Density-matrix conditions for a C₁₀H₁₀ anion with one triangle in the Hubbard model

The neutral parent is C₁₀H₁₀, with the SMILES C=CC=C1C(C=C)=C1C=C. Its 10 carbons, numbered in that order, have one π orbital each, and the 10 bonds are 1–2–…–7, 8–9–10, 4–8 and 5–8. The Hamiltonian is H = −t Σ hᵢⱼ + U Σ nᵢ↑nᵢ↓, where hᵢⱼ = Σσ (c†ᵢσ cⱼσ + h.c.) hops along a bond. Here t = 1 and U = 4, so energies are in units of t.

We bound E₀, the lowest energy of this finite lattice model with 11 π electrons and any spin, by minimizing ⟨H⟩ under conditions that every two-electron density matrix obeys. The dual solutions are verified in interval arithmetic.

Bounds are rounded outwards (lower ones down, upper ones up). Gaps, gains and their percentages come from the printed numbers.

The Hückel levels are −2.486, −1.482, −1.247, −0.862, −0.159, 0.445, 0.807, 1.323, 1.802 and 1.859, so 11 free electrons leave an open shell, with one in the orbital at 0.445. The best determinant found gives E₀ ≤ −1.539 and a Lanczos vector of spin 1/2 over 52,920 determinants gives E₀ ≤ −2.758, a correlation energy of 1.219.

Averaged over spin rotations and the symmetry (5↔8, 6↔9, 7↔10), the one- and two-electron density matrices have 1391 distinct entries, which fix ⟨H⟩ and are tied by ⟨Σnᵢ⟩ = 11 and ⟨c†c(Σnᵢ − 11)⟩ = 0. Condition D asks for ⟨A†A⟩ ≥ 0 for every combination A of products cc, which gives blocks of 55 singlet and 45 triplet pairs. Alone, it lets all 55 electron pairs take the ground state of two electrons with the one-body terms divided by 10. That energy is at least −0.4130 for a singlet and −0.3968 for a triplet, so E₀ ≥ 55×(−0.4130) = −22.7150. This puts 9.36 electrons in one orbital.

Q does the same for c†c†, and G for c†c less a constant, with 100 charge and 100 spin operators. T1 and T2 ask for ⟨A†A + AA†⟩ ≥ 0 with A made of ccc or of c†cc, in which three-electron terms cancel. Here their terms lie on at most two atoms or on one of the 11 connected triples. Symmetry splits the blocks further.

conditions | largest block | seconds | E₀ ≥ | gap/correlation energy
DQ | 34 | 2.6 | −5.326 | 211%
DG | 58 | 7.4 | −3.753 | 82%
DQG | 58 | 8.1 | −3.297 | 44%
DQG + T1 | 64 | 9.9 | −3.139 | 31%
DQG + T2 terms within a bond | 58 | 8.7 | −3.274 | 42%
DQG + T2 terms on any two atoms | 160 | 14 | −3.075 | 26%
DQG + T1 + T2 | 199 | 21 | −2.951 | 16%

The optima found violate the missing conditions by these lowest eigenvalues, for A with a unit vector of coefficients over distinct products of spin orbitals.

optimum | Q (singlet, triplet) | G (charge, spin) | T1 (spin ½, 3/2) | T2 (spin ½, 3/2)
D | −4.1, −4.1 | −12, −42 | −3.7, −2.9 | −25, −24
DQ | imposed | −0.50, −0.52 | −0.12, −0.062 | −0.57, −0.53
DG | −0.10, −0.036 | imposed | −0.058, −0.0090 | −0.085, −0.042
DQG | imposed | imposed | −0.031, −0.013 | −0.043, −0.028
DQG + T1 | imposed | imposed | imposed | −0.028, −0.027

A most violated T2 operator at the DQG optimum has 9%, 69% and 22% of its weight on one, two and three atoms. Of the 0.346 that T1 and T2 gain together, T1 alone brings 46% and T2 within bonds 7%. Taking one block out of DQG lowers its unrounded bound by 0.351 for Q's singlets, 0.302 for G's spin block, 0.130 for D's singlets, 0.073 for G's charge block and 0.023 for Q's triplets, and by under 0.001 for D's triplets. Some of the uncertified optimal moments compare with the symmetry-averaged trial state's as follows.

moment | DQ | DQG | all five | trial state
⟨n₁⟩ | 1.098 | 1.081 | 1.069 | 1.054
⟨n₂⟩ | 1.080 | 1.086 | 1.065 | 1.054
⟨n₃⟩ | 1.128 | 1.147 | 1.149 | 1.153
⟨n₄⟩ | 1.074 | 1.089 | 1.100 | 1.098
⟨n₅⟩ | 1.104 | 1.107 | 1.130 | 1.149
⟨n₁↑n₁↓⟩ | 0.122 | 0.123 | 0.123 | 0.114
⟨n₂↑n₂↓⟩ | 0.113 | 0.157 | 0.151 | 0.144
⟨n₃↑n₃↓⟩ | 0.145 | 0.198 | 0.213 | 0.220
⟨n₄↑n₄↓⟩ | 0.117 | 0.167 | 0.190 | 0.201
⟨n₅↑n₅↓⟩ | 0.128 | 0.170 | 0.205 | 0.228
⟨h₁₂⟩ | 1.461 | 1.202 | 1.250 | 1.289
⟨h₂₃⟩ | 0.875 | 0.923 | 0.880 | 0.820
⟨h₃₄⟩ | 1.234 | 1.081 | 1.146 | 1.196
⟨h₄₅⟩ | 0.726 | 0.721 | 0.724 | 0.716
⟨h₅₆⟩ | 0.966 | 0.976 | 0.986 | 0.965
⟨S₁·S₂⟩ | −1.043 | −0.458 | −0.463 | −0.495
⟨S₂·S₃⟩ | −0.402 | −0.236 | −0.194 | −0.165
⟨S₃·S₄⟩ | −0.728 | −0.287 | −0.309 | −0.323
⟨S₄·S₅⟩ | −0.234 | −0.110 | −0.086 | −0.070
natural occupation 5 | 1.867 | 1.643 | 1.670 | 1.681
natural occupation 6 | 1.049 | 1.030 | 1.023 | 1.016
natural occupation 7 | 0.186 | 0.459 | 0.402 | 0.356

As U varies, the first three rungs give these lower bounds.

U | best determinant | trial spin | E₀ ≤ | DQ | DG | DQG | last gap/correlation energy
−4 | −25.520 | 1/2 | −26.784 | −148.955 | −28.175 | −27.962 | 93%
1 | −9.035 | 1/2 | −9.201 | −9.741 | −9.300 | −9.254 | 32%
2 | −6.128 | 1/2 | −6.741 | −8.066 | −7.079 | −6.929 | 31%
4 | −1.539 | 1/2 | −2.758 | −5.326 | −3.753 | −3.297 | 44%
8 | 4.201 | 1/2 | 3.081 | −0.676 | 0.646 | 2.033 | 94%
16 | 13.069 | 1/2 | 12.259 | 7.785 | 6.689 | 10.775 | 183%